How much charge puts FO¹⁶⁺'s 3dδ level at −12.5?

An electron in ℝ³ has H = −½Δ − λ(9/r_A + 8/r_B) in atomic units, with A and B fixed 0.2 apart. 3dδ is the lowest level with axial angular momentum 2. We enclose the coupling λ at which its energy is −12.5.

Bounds are rounded outwards (lower ones down, upper ones up), and the denominator ⟨P·WP⟩ is rounded down. Gaps come from the printed bounds.

Put ξ = (r_A+r_B)/0.2, η = (r_B−r_A)/0.2 and ψ = (x+iy)²e^(−0.5ξ)P(ξ,η), with AB along z. Times 2r_Ar_B, the equation becomes LP = λWP, with W = 3.4ξ + 0.2η ≥ 3.2 and
LP = −(ξ²−1)(P_ξξ − P_ξ) − 6ξ(P_ξ − 0.5P) − (1−η²)(P_ηη − 0.25P) + 6ηP_η.
L is symmetric for the weight [(ξ²−1)(1−η²)]²e^(−ξ), under which ξ and η are independent, with ⟨ξ⟩ = 37/7, ⟨ξ²⟩ = 229/7, ⟨η²⟩ = 1/7, ⟨η⁴⟩ = 1/21, ⟨η⁶⟩ = 5/231 and ⟨η⁸⟩ = 5/429.

λ is the lowest eigenvalue of this problem, and Temple's bound needs a floor ρ under the second. The values of 1/λ are the eigenvalues of the attraction relative to −½Δ + 12.5. For one charge Z they are (1/5)Z times 1/3 (once), 1/4, 1/5, …, from hydrogen's levels at m = 2. By Weyl's inequality, the sum's second is at most A's second plus B's first. So 1/λ₂ ≤ (9/5)(1/4) + (8/5)(1/3), and ρ = 60/59 will do. Adding the two top ones already gives λ ≥ 15/17.

L acts as
L(1) = 0.25 + 3ξ − 0.25η²,
L(η) = 6.25η + 3ξη − 0.25η³,
L(η²) = −2 + 14.25η² + 3ξη² − 0.25η⁴,
so P = 54 + 2η + η² has LP = 11.5 + 162ξ + 12.5η + 6ξη + 0.75η² + 3ξη² − 0.5η³ − 0.25η⁴ and WP = 183.6ξ + 10.8η + 6.8ξη + 0.4η² + 3.4ξη² + 0.2η³.
Then ⟨P·LP⟩/⟨P·WP⟩ ≈ 47125.24/52699.29, the mean, is between 0.89422 and 0.89423, so λ ≤ 0.89423. The residual f = LP − 0.89WP is
11.5 − 1.404ξ + 2.888η − 0.052ξη + 0.394η² − 0.026ξη² − 0.678η³ − 0.25η⁴.
Averaged over η, f² is about 134.3 − 32.54ξ + 1.982ξ², and its exact coefficients give ⟨f²⟩ ≤ 27.2. The variance is at most ⟨f²/W⟩/⟨P·WP⟩, and W ≥ 3.2 puts that under 27.2/(3.2×52699.29) ≤ 0.000162. Temple's bound, mean − variance/(ρ − mean), is λ ≥ 0.89422 − 0.000162/(60/59 − 0.89423) ≥ 0.8928.

Goerisch's device recovers what W ≥ 3.2 wastes: for any polynomial w, ⟨f²/W⟩ ≤ 2⟨fw⟩ − ⟨Ww²⟩ + ⟨(f−Ww)²⟩/3.2. From 8.50 at w = 0, the best w of degrees (0,1) in ξ and η gives 6.92 (λ ≥ 0.89314), (1,2) gives 3.44 (λ ≥ 0.89368), (1,4) gives 3.44 (λ ≥ 0.89368), (2,6) gives 2.71 (λ ≥ 0.89380) and (4,8) gives 2.44 (λ ≥ 0.89384).

At w = 0, dropping any term but the 54 from 54 + 2η + η² leaves [0.8923, 0.8943] without 2η and [0.8926, 0.8943] without η².

Lehmann's method maximizes Temple's bound over all P of given degrees in ξ and η, still with ρ = 60/59. The small w has the same degrees as P, and the large w, which the gap refers to, one more in ξ and two more in η. Each row raises whichever degree turns out to help more.
degrees | λ ≥ (small w) | λ ≥ (large w) | λ ≤ | gap/λ | time
(0,0) | 0.89246 | 0.89368 | 0.89428 | 0.067% | 2 ms
(1,0) | 0.89314 | 0.89392 | 0.89422 | 0.034% | 3 ms
(1,1) | 0.89373 | 0.89402 | 0.89417 | 0.017% | 6 ms
(2,1) | 0.893861 | 0.894081 | 0.894162 | 0.0091% | 10 ms
(2,2) | 0.894102 | 0.894126 | 0.894155 | 0.0032% | 20 ms
(3,2) | 0.8941361 | 0.8941436 | 0.8941537 | 0.0011% | 40 ms
(4,2) | 0.8941468 | 0.8941494 | 0.8941534 | 0.00045% | 60 ms
(5,2) | 0.8941505 | 0.8941516 | 0.8941533 | 0.00019% | 90 ms

By scaling, charges 9 and 8 at the distance 0.2λ have the energy (−12.5)/λ². By the virial theorem, distance times energy falls as they part, so FO¹⁶⁺ at 0.2 has 3dδ below (−12.5)/0.894154 ≤ −13.97.